Barta's bound for the XXZ model on a 10-site fragment of the honeycomb lattice

For 10 spins 1/2, H = Σ (SᵢˣSⱼˣ + SᵢʸSⱼʸ + 0.5 SᵢᶻSⱼᶻ) over 9 bonds: 1–2, 2–3, 3–4, 3–6, 4–7, 5–8, 7–8, 8–9, 9–10. Bound the lowest energy E with total Sᶻ = 0, and the step from E to the lowest energy with Sᶻ = 1.

Bounds are rounded outwards (lower ones down, upper ones up) unless marked “about”, and the stars' minima are rounded down. Errors and the step's range come from the printed bounds.

Rotating the sublattice {1,3,5,7,9} by π about z (Marshall) makes every exchange element −1/2, so E ≥ min Hψ/ψ for any ψ > 0 on the 252 configurations with 5 spins down. If a counts antiparallel bonds, ψ = 1 has Hψ/ψ = 1.125 − 0.75a. As a is at most 9 and averages 9×2×5×5/(10×9) = 5, −5.625 ≤ E ≤ −2.625.

Take ψ = tᵃ with t = 1.26. Exchanging an antiparallel bond's spins adds −½t^(the change in a) to the diagonal energy. The worst configuration at each a:
a | configurations | down spins of the worst | Hψ/ψ
9 | 2 | {1,3,5,7,9} | −1.125 − ½(2t⁻¹ + 3t⁻² + 4t⁻³) ≥ −3.864
8 | 8 | {2,3,5,7,9} | −0.875 − ½(t + 1 + 2t⁻¹ + 2t⁻² + 2t⁻³) ≥ −3.929
7 | 24 | {1,3,4,5,9} | −0.625 − ½(t² + 2 + 4t⁻¹) ≥ −4.007
6 | 56 | {2,3,4,5,9} | −0.375 − ½(2t² + t + 1 + 2t⁻¹) ≥ −3.887
5 | 76 | {1,6,7,8,9} | −0.125 − ½(3t² + 2t) ≥ −3.767
4 | 48 | {1,5,6,7,8} | 0.125 − ½(t³ + 2t² + t) ≥ −3.093
3 | 28 | {1,2,5,7,8} | 0.375 − ½(2t³ + t²) ≥ −2.420
2 | 8 | {1,2,3,5,6} | 0.625 − ½(t³ + t²) ≥ −1.169
1 | 2 | {1,2,3,4,6} | 0.875 − ½(t²) ≥ 0.081
So E ≥ −4.007. Raising t worsens the row a = 7, and lowering it a = 8. Numerically, those values of a hold 30% and 26% of the true state's weight.

For comparison, a star of d bonds with Sᶻ = m has its lowest level at −Δ/4 − ½√((d+1)²/4 + (Δ² − 1)m²) if |m| ≤ (d − 1)/2, where Δ = 0.5 is the zz coupling. Its polarized states, at Δd/4, lie higher. H is the sum of the stars of 1, 2 and 3 bonds around {1,3,5,7,9}, with the minima −0.125 − 2/4, −0.125 − ½√(1.5² − 0.75×0.5²) and −0.125 − 4/4, so E ≥ −2×0.625 − 2×0.844 − 1.125 = −4.063.

The eigenvector certifies −3.54889 ≤ E ≤ −3.54888. Barta's and Rayleigh's bounds, each optimized, with parameters counted after symmetry and errors relative to that upper end:
  tᵃ (1 parameter): −4.007 (13%) and −3.293 (7.2%)
  a factor per bond (5 parameters): −3.693 (4.1%) and −3.461 (2.5%)
  + pairs at distance 2 (10 parameters): −3.624 (2.1%) and −3.499 (1.4%)
  + all pairs (20 parameters): −3.582 (0.93%) and −3.54870 (0.0051%)
Rayleigh's best t is about 1.520, and at its unrounded value Barta's bound is about −5.1.

With 4 spins down, such functions give [−3.305, −3.2424]. So by them alone the step lies between −3.305 + 3.5487 = 0.2437 and −3.2424 + 3.582 = 0.3396. That sector's eigenvector certifies [−3.24716, −3.24715], and the two eigenvectors narrow the difference to [0.30172, 0.30174].